The first gap of a non-separable two-dimensional optical lattice, without searching the zone

An atom in the infinite continuum has H = −(∂x² + 0.75∂y²) + V, of period 2π in each coordinate, with

V = −0.4 C₁ − 0.6 C₂ − 0.8 C₃ − 0.2 C₄ + 0.6 C₅
C₁ = cos x
C₂ = cos y
C₃ = cos 2x
C₄ = cos x cos y
C₅ = cos 2y

All quantities are dimensionless, and Eₙ(k) is the nth Bloch level. Bound Δ = min E₂(k) − max E₁(k).

Bounds are rounded outwards (lower ones down, upper ones up). Percentages and bounds on Δ come from the printed numbers.

First compare with separable potentials. For factors in [−1, 1], a product falls short of 1 by at most the sum of their shortfalls, and is at most the mean of their squares. Both bounds are exact at the origin:

−1 + cos x + cos y ≤ C₄ ≤ 1/2 + (1/4) cos 2x + (1/4) cos 2y
V ≥ V₋ = −0.1 − 0.4 cos x − 0.85 cos 2x − 0.6 cos y + 0.55 cos 2y
V ≤ V₊ = 0.2 − 0.6 cos x − 0.8 cos 2x − 0.8 cos y + 0.6 cos 2y

Their bands are sums of one-dimensional bands, whose edges are periodic or antiperiodic levels. Leaving out the constants:

axis | V₋: band 1 starts above | V₋: band 2 starts above | V₊: band 1 ends below
x | −0.215 | 0.395 | −0.281
y | −0.178 | 0.250 | −0.233

So E₁ ≤ 0.2 − 0.281 − 0.233 = −0.314 and, exciting along y, E₂ ≥ −0.1 − 0.215 + 0.25 = −0.065. That proves Δ ≥ 0.249.

Next put walls at x, y = ±π. Every Bloch state is allowed by free (Neumann) walls, and every state within hard (Dirichlet) walls obeys any Bloch condition. So at all k, E₂ is at least the second free level N₂, and E₁ at most the first hard level D₁. The box's states separate by parity. Term by term V ≥ −(0.4×1 + 0.6×1 + 0.8×1 + 0.2×1 + 0.6×1) = −2.6, and subdividing the cell proves V ≥ v = −1.94.

The factor cosⁿ(x/2) vanishes on the walls, and has ⟨−∂x²⟩ = n²/(8n − 4) and ⟨cos hx⟩ = n!²/[(n − h)!(n + h)!]. The product with n = 3 and 1 has kinetic energy 9/20 + 3/16, and ⟨C₁⟩ = 3/4, ⟨C₂⟩ = 1/2, ⟨C₃⟩ = 3/10, ⟨C₄⟩ = 3/8 and ⟨C₅⟩ = 0. So D₁ ≤ −0.277.

N₂ is the least of the second all-even free level and the other parities' lowest ones.

In large bases of sines and cosines, Ritz's method and a Schur complement, with V ≥ −1.94 on the omitted functions, give:

walls | first function | its energy | lowest level | second level
free | 1 | 0 | [−0.431, −0.430] | [0.540, 0.541]
free | sin(y/2) | 0.4875 | [0.03612, 0.03613] | –
free | sin(x/2) | 0.45 | [0.262, 0.263] | –
free | sin(x/2) sin(y/2) | 0.8875 | [0.620, 0.621] | –
hard | cos(x/2) cos(y/2) | −0.1125 | [−0.33970, −0.33969] | –

So N₂ ≥ 0.03612, from the sin(y/2) level, D₁ ≤ −0.33969, and Δ ≥ 0.37581. Conversely, E₂ ≤ 0.03613 at k = (0, 1/2) and E₁ ≥ −0.33970 at (1/2, 1/2), so Δ ≤ 0.37583. Reflected in the walls, a box's states are Bloch states, and here the walls lose nothing within the precision. Smaller bases, with at least one function for each level, fall short of that upper bound on Δ as follows.

kinetic energy up to | free functions | N₂ ≥ | D₁ ≤ | Δ ≥ | relative shortfall | time
1 | 7 | −0.84 | −0.11 | −0.73 | 294% | 39 ms
2.5 | 13 | −0.13 | −0.28 | 0.15 | 60% | 18 ms
5 | 24 | 0.024 | −0.305 | 0.329 | 12% | 8 ms
10 | 44 | 0.0358 | −0.3382 | 0.3740 | 0.49% | 9 ms
20 | 82 | 0.03612 | −0.33964 | 0.37576 | 0.019% | 10 ms
40 | 159 | 0.03612 | −0.33969 | 0.37581 | 0.0053% | 16 ms

Moving one pair of walls to 0 and 2π gives N₂ ≥ −0.377 and D₁ ≤ 0.328 for x; N₂ ≥ −0.391 and D₁ ≤ 0.107 for y. Each of these fails to separate the bands.